Weighted cluster bounds for the Hubbard model on a two-dimensional net with four-rings, 8-rings and four sites per cell at n = 1

Spin-½ electrons move on an infinite two-dimensional lattice with sites A, B, C and D in each cell. Each cell's bonds, with the far end's cell offset in brackets, are of four types:
  α: A–C
  β: B–D
  γ: C–D, B–A(0,1)
  δ: B–B(1,0), D–D(1,0)
Coordination numbers are 2 for A and C, and 4 for B and D.

  H = −Σ_bonds t T_ij + Σ_sites (U/2) q_i²,

with T_ij = Σ_σ (c†_iσ c_jσ + h.c.) and q_i = n_i − 1. Here t = 1 and U = 16. There is n = 1 electron per site, and e is the ground-state energy per site. How well do clusters of 2 to 8 sites, and stars, bound e from below?

Bounds are rounded outwards (lower ones down, upper ones up), and levels are rounded down unless marked “about”. Unless stated otherwise, gaps and percentages come from the printed numbers.

Single bonds. Sharing each site's terms equally among its bonds writes H as a sum of two-site operators h.
  α, 1 per cell (1 = A, 2 = C): h = −T_12 + 4(q_1² + q_2²). With N = 0 to 4 electrons the lowest levels are 8, 3, 4 − 2√5 ≥ −0.4722, 3 and 8.
  β, 1 per cell (1 = B, 2 = D): h = −T_12 + 2(q_1² + q_2²). The levels are 4, 1, 2 − 2√2 ≥ −0.8285, 1 and 4.
  γ, 2 per cell (1 = C, 2 = D): h = −T_12 + 4 q_1² + 2 q_2². The levels are 6, 3 − √2 ≥ 1.5857, 3 − √13 ≥ −0.6056, 3 − √2 ≥ 1.5857 and 6.
  δ, 2 per cell (1 = B, 2 = B): the same h as β.
The minima add, so e ≥ [−0.4722 − 0.8285 + 2 × (−0.6056) + 2 × (−0.8285)]/4 ≥ −1.0423.

Stars. Give each site its own terms and half of each of its bonds. Its neighbours then enter through a single orbital 2, with hopping ½√(Σt²).
  A and C: Σt² = 2 × 1², so h = −√0.5 T_12 + 8 q_1², with lowest levels 8, 4 − 0.5√66 ≥ −0.0621, 4 − 3√2 ≥ −0.2427, 4 − 0.5√66 ≥ −0.0621 and 8 for N = 0 to 4.
  B and D: Σt² = 4 × 1², so h = −T_12 + 8 q_1², with lowest levels 8, 4 − √17 ≥ −0.1232, 4 − 2√5 ≥ −0.4722, 4 − √17 ≥ −0.1232 and 8 for N = 0 to 4.
So e ≥ [2 × (−0.2427) + 2 × (−0.4722)]/4 ≥ −0.3575.

Upper bounds come from trial states. Uncorrelated sites, filled at random so as to minimize just the on-site terms, have energy 0. A Hartree–Fock state in a doubled cell (local spins up to 0.49, hardly any net spin) gives e ≤ −0.1853. Separate strips holding 11/12 of the bonds, in matrix-product states of bond dimension 120, give e ≤ −0.2072. A gap is the distance from a lower bound to −0.2072, relative to the energy 0.2072 gained over the uncorrelated sites.

Anderson's clusters. Averaging a ground state over the lattice's symmetries keeps its energy and gives equivalent terms equal means. The equivalent sites are A ~ C and B ~ D. So if a cluster operator h has the same total coefficient, for each type of term, as one cell of H, then 4e = ⟨h⟩, which is at least the lowest level λ of h over all sectors of particle number and Sᶻ. Particle–hole symmetry makes a chemical potential unnecessary. A cluster's means refer to the lowest state of h, or to a mixture if there are several. Several clusters (I, II, …) may share h, and then their λ add. In equal sharing, each of them counts once for every symmetric copy that it has per cell. The table gives the lower bound on e when each total is shared equally, and when the shares are optimized. Sites are named by position, so B10 is site B of cell (1,0).
row | sites | shape | bonds | largest sector | equal weights | optimized | gap | seconds
(a) | A00 C00 D00; B00 D00 B10 | path; path | 1α 1γ; 1β 1δ | 9 | −0.7700 | −0.5424 | 162% | 0.1
(b) | B00 C00 D00 D10; A00 C00 D00 D10 | star; path | 1β 1γ 1δ; 1α 1γ 1δ | 36 | −0.5387 | −0.4060 | 96% | 0.2
(c) | A00 C00 D00 D10; A00 B00 C00 D00 | path; path | 1α 1γ 1δ; 1α 1β 1γ | 36 | −0.6428 | −0.6060 | 192% | 0.2
(d) | A00 B00 C00 D00 D10 | tree | 1α 1β 1γ 1δ | 100 | −0.5386 | −0.3811 | 84% | 0.1
(e) | A00 B00 C00 D00 B10 D10 | 4-ring, two dangling sites | 1α 2β 1γ 2δ | 400 | −0.5056 | −0.3675 | 77% | 0.6
(f) | B00 B10 D10 A11 C11 B20 | tree | 1α 1β 1γ 2δ | 400 | −0.4651 | −0.2734 | 32% | 0.3
(g) | A00 B00 C00 D00 B10 C10 D10 | 4-ring, three dangling sites | 1α 2β 2γ 2δ | 1225 | −0.4339 | −0.3558 | 72% | 2
(h) | B00 B10 D10 A11 C11 D11 B20 | tree | 1α 1β 2γ 2δ | 1225 | −0.4334 | −0.2677 | 29% | 1
(i) | B00 D00 A10 B10 C10 D10 B20 D20 | two 4-rings, two dangling sites | 1α 3β 1γ 4δ | 4900 | −0.4794 | −0.2637 | 27% | 15
With equal weights (i) loses to some smaller cluster. Optimized, (b) with 4 sites beats every equal-weight row. At equal size, optimized (f) beats (e) and (h) beats (g) despite having fewer bonds.

Number the sites as listed, from 1. Row (a) has bonds α 12, γ 23 in I and β 12, δ 13 in II. Its optimized weights round to
  h on I = −T_12 − 2 T_23 − 0.02 q_1² + 16.02 q_2² + 1.41 q_3².
  h on II = −T_12 − 2 T_13 + 11.6 q_1² − 0.03 q_2² + 3.02 q_3².
With 0, 1, 2, … electrons the lowest levels are about 17.41, 1.06, −1.005, −1.002, −1.005, 1.06, 17.41 on I; 14.59, 2.47, −1.170, −1.167, −1.170, 2.47, 14.59 on II. The proved minima give e ≥ [−1.0047 − 1.1701]/4 = −0.5437. A separate certificate, not shown, has less rounded coefficients, and its own minima over all particle numbers give −0.5424.

Row (e) has bonds α 13, β 24 56, γ 34, δ 25 46. Its optimized weights round to
  h = −T_13 − 0.74 T_24 − 0.26 T_56 − 2 T_34 − 0.03 T_25 − 1.97 T_46 + 0.06 q_1² + 15.94 q_3² + 0.06 q_2² + 13.29 q_4² − 0.01 q_5² + 2.66 q_6².
The levels are about 32.00, 14.87, 1.77, −1.17, −1.40, −1.470, −1.471, −1.470, −1.40, −1.17, 1.77, 14.87, 32.00. The proved minimum gives e ≥ −1.4712/4 = −0.3678. A separate certificate with less rounded coefficients gives −0.3675.

Row (f) has bonds α 45, β 23, γ 24, δ 12 26. Its optimized weights round to
  h = −T_45 − T_23 − 2 T_24 − 2(T_12 + T_26)/2 + 15.77 q_4² + 0.23 q_5² + 1.01(q_1² + q_6²)/2 + 14.49 q_2² + 0.5 q_3².
The levels are about 32.00, 14.67, 0.94, 0.16, −0.30, −0.75, −1.093, −0.75, −0.30, 0.16, 0.94, 14.67, 32.00. The proved minimum gives e ≥ −1.0934/4 ≥ −0.2734.

Row (h) has bonds α 45, β 23, γ 24 56, δ 12 27. In its certificate, h is the sum over rows of the coefficient times the average of the operators.
operators | equal share | mean at equal shares (uncertified) | optimized coefficient, rounded
T_ij on γ bonds, total −2:
  T_24 | 1/2 | 0.32 | −1.69
  T_56 | 1/2 | 0.61 | −0.31
q_i² on A and C, total 16:
  q_4² | 1/2 | 0.02 | 11.58
  q_5² | 1/2 | 0.03 | 4.42
q_i² on B and D, total 16:
  q_1², q_7² | 2/5 | 0.05 | 0.99
  q_2² | 1/5 | 0.15 | 14.53
  q_3² | 1/5 | 0.05 | 0.5
  q_6² | 1/5 | 0.03 | −0.02
The terms that leave no choice add −T_45 − T_23 − 2(T_12 + T_27)/2.
The levels are about 32.00, 16.52, 5.10, 0.71, −0.23, −0.66, −1.074, −1.070, −1.074, −0.66, −0.23, 0.71, 5.10, 16.52, 32.00. The proved minimum gives e ≥ −1.0740/4 = −0.2685. A separate certificate with less rounded coefficients gives −0.2677. Equal weights let ⟨T_56⟩ exceed ⟨T_24⟩ by 0.29, and the optimum brings both to about 0.30.

Reweighting (h) gains 0.1657, or 73% of its gap at equal weights. By the unrounded bounds of separate runs, reweighting only q_i² gives 89% of that gain and only T_ij gives 5%.

The gap 0.0605 of (h) splits among the terms of H by the difference of their uncertified means:
term | coefficient per site | mean in the bound | in the best trial state | part of the gap
T_ij on α bonds | −0.25 | 0.40179 | 0.34940 | 0.013
T_ij on β bonds | −0.25 | 0.40151 | 0.26956 | 0.033
T_ij on γ bonds | −0.5 | 0.29514 | 0.28725 | 0.004
T_ij on δ bonds | −0.5 | 0.40148 | 0.20975 | 0.096
q_i² on A and C | 4 | 0.02277 | 0.01941 | −0.013
q_i² on B and D | 4 | 0.04760 | 0.02958 | −0.072

Result: −0.2637 ≤ e ≤ −0.2072, a gap of 27%. The lower bound comes from row (i), by a separate certificate that is not shown. The best mean-field energy found, −0.1853, is too high by 0.0219 to 0.0784.